A moment bootstrap for the Hubbard model on the dimerized chain at n = 1

Spin-½ electrons move on an infinite one-dimensional lattice with sites A and B in each cell. Each cell's bonds, with the far end's cell offset in brackets, are of two types:
  α (strong): A–B, with t = 1
  β (weak): B–A(1), with t = 0.3
Each site has two bonds.

  H = −Σ_bonds t T_ij + Σ_sites (U/2) q_i²,

with T_ij = Σ_σ (c†_iσ c_jσ + h.c.) and q_i = n_i − 1. Here U = 1. There is n = 1 electron per site, and e is the ground-state energy per site. Which families of operators raise the lower bound on e most?

Bounds on e are rounded outwards (lower ones down, upper ones up). Gaps and percentages come from the rounded bounds.

For any operators O_a, the matrix ⟨O_a† O_b⟩ is positive semidefinite. The expectation values (moments) of a ground state averaged over the symmetries of H, particle–hole included, obey this. So the least energy of all symmetric moments that do, and that have the given density, is a lower bound, which a sum of squares certifies. Sites are named by position, so B1 is site B of cell 1. The equation of motion
  [c↑(A1), H] = −0.3 c↑(B0) + (n↓(A1) − ½) c↑(A1) − c↑(B1)
suggests which O to try.

Positive density matrices on single bonds, kept throughout, give e ≥ −1.073821. At that optimum the amplitudes g = ⟨c†_i↑ c_j↑⟩ around a site have Σg² = 2 × 0.491² ≈ 0.482, above Pauli's limit ⟨n↑⟩(1 − ⟨n↑⟩) = 0.500 × 0.500 ≈ 0.250. Operators are taken from windows: those of radius 0 to 8, counted in bonds, around the site A0 hold 1, 3, 5, 7, …, 15 and 17 sites. Taking as O every c_i and c†_i in the largest window gives −0.855198. That optimum has Σg² = 0.449² + 0.162² ≈ 0.228. The site is empty, spin up, spin down or doubly occupied with probabilities 0.1397, 0.3603, 0.3603 and 0.1397, for which Cauchy–Schwarz allows 0.3603(√0.1397 + √0.1397)² ≈ 0.201, so no state has these moments. Adding b_iσ = (2n_i,−σ − 1)c_iσ gives −0.804044. With windows of radius 0, 1, 2, 3, 5 and 8 this bound is −1.073821, −0.823546, −0.806813, −0.804531, −0.804064 and −0.804044.

Upper bounds come from trial states. Uncorrelated sites, filled at random so as to minimize just the on-site terms, have energy 0. A Hartree–Fock state with no appreciable local spins and about equal densities on all sites gives e ≤ −0.772629. Matrix-product states of bond dimension 16 and 40 give e ≤ −0.801806 and −0.801838. A gap is the distance from a lower bound to −0.801838, relative to the energy 0.801838 gained over the uncorrelated sites.

Each round now tries every remaining family and keeps the best. One-site operators fill the window of radius 7, and the others that of radius 6, which has 12 bonds. Here a pair i, j is a bond; a triple i, j, k is any three connected sites; l is two bonds from i; S is the spin. Adjoints and all spin components are included. The 4-site ρ is the density matrix of the sites A0 B0 A1 B1. A ground state also has ⟨[H, O]⟩ = 0, which is tried for number-conserving O of low degree whose equation needs no new moments. Each entry is the rise of the rounded lower bound, in percent of the distance 0.002206 from −0.804044 to the upper bound, and 0 stands for anything under 0.05.
family | new moments at first | round 1 | round 2 | round 3
{n_i, n_i², S_i, c†_i c_j} | 144 | 0 | 0 | 2.2
{c_i c_i, c_i c_j} | 51 | 0 | 0 | 1.8
q_i c_j | 84 | 28.9 | 11.2 | 3.1
S_i c_j | 114 | 76.7 | kept | kept
c†_i c_j c_j | 83 | 27.4 | 10.8 | 1.7
S_i S_j | 47 | 0 | 0 | 0
{c†_i b_j, b†_i b_j} | 268 | 0 | 0 | 0
S_i b_j | 114 | 32.5 | 12.8 | 2.9
q_i b_j | 84 | 19.0 | 1.7 | 2.9
c†_i c_j c_k | 390 | 28.8 | 18.4 | kept
S_i c_l | 111 | 37.2 | 8.0 | 2.3
S_i S_l | 46 | 0 | 0 | 0
4-site ρ | 264 | 31.3 | 5.0 | 3.0
⟨[H, O]⟩ = 0 | 0 | 0 | 0.6 | 1.6
Once c†_i c_j c_k is in, the gain from {n_i, n_i², S_i, c†_i c_j} grows from 0% to 2.2%. Once c†_i c_j c_k is in, the gain from {c_i c_i, c_i c_j} grows from 0% to 1.8%. Most of what S_i c_l offered in round 1 is also supplied by S_i c_j. Most of what 4-site ρ offered in round 1 is also supplied by S_i c_j.

In the ladder each row adds to those above it. The last columns are some uncertified means at one optimum. Sums and limits use their unrounded values.
added | moments | largest matrix | seconds for this solve alone | lower bound | gap | q_i² | T_ij on α | T_ij on β | S_i·S_j on α | S_i·S_j on β | Σg² | its Cauchy–Schwarz limit
bonds only | 13 | 4 | <0.1 | −1.073821 | 34% | 0.406 | 1.964 | 1.964 | −0.446 | −0.446 | 0.482 | 0.241
c_i | 27 | 17 | <0.1 | −0.855198 | 6.7% | 0.279 | 1.795 | 0.650 | −0.540 | −0.276 | 0.228 | 0.201
b_i | 57 | 34 | <0.1 | −0.804044 | 0.28% | 0.377 | 1.891 | 0.312 | −0.460 | −0.158 | 0.230 | 0.235
S_i c_j | 171 | 58 | 0.1 | −0.802352 | 0.064% | 0.383 | 1.900 | 0.292 | −0.446 | −0.015 | 0.231 | 0.236
c†_i c_j c_k | 729 | 124 | 2 | −0.801945 | 0.013% | 0.384 | 1.902 | 0.285 | −0.447 | −0.011 | 0.231 | 0.237
q_i c_j | 959 | 148 | 2 | −0.801876 | 0.0047% | 0.384 | 1.903 | 0.284 | −0.447 | −0.010 | 0.231 | 0.237
A spin with two neighbours has Σ_j S_i·S_j ≥ −1. In the row 'c_i', a site holds a spin with probability 0.721, which allows −0.721, yet the sum is −0.816. The later rows respect this to 0.01.

From the bound −0.801876 after round 3, leaving out c_i costs 0.004105; c†_i c_j c_k costs 0.000229; b_i costs 0.000123; S_i c_j costs 0.000094; q_i c_j costs 0.000069.

Result: −0.801876 ≤ e ≤ −0.801838, a gap of 0.0047%. The best mean-field energy found, −0.772629, is too high by 0.029209 to 0.029247.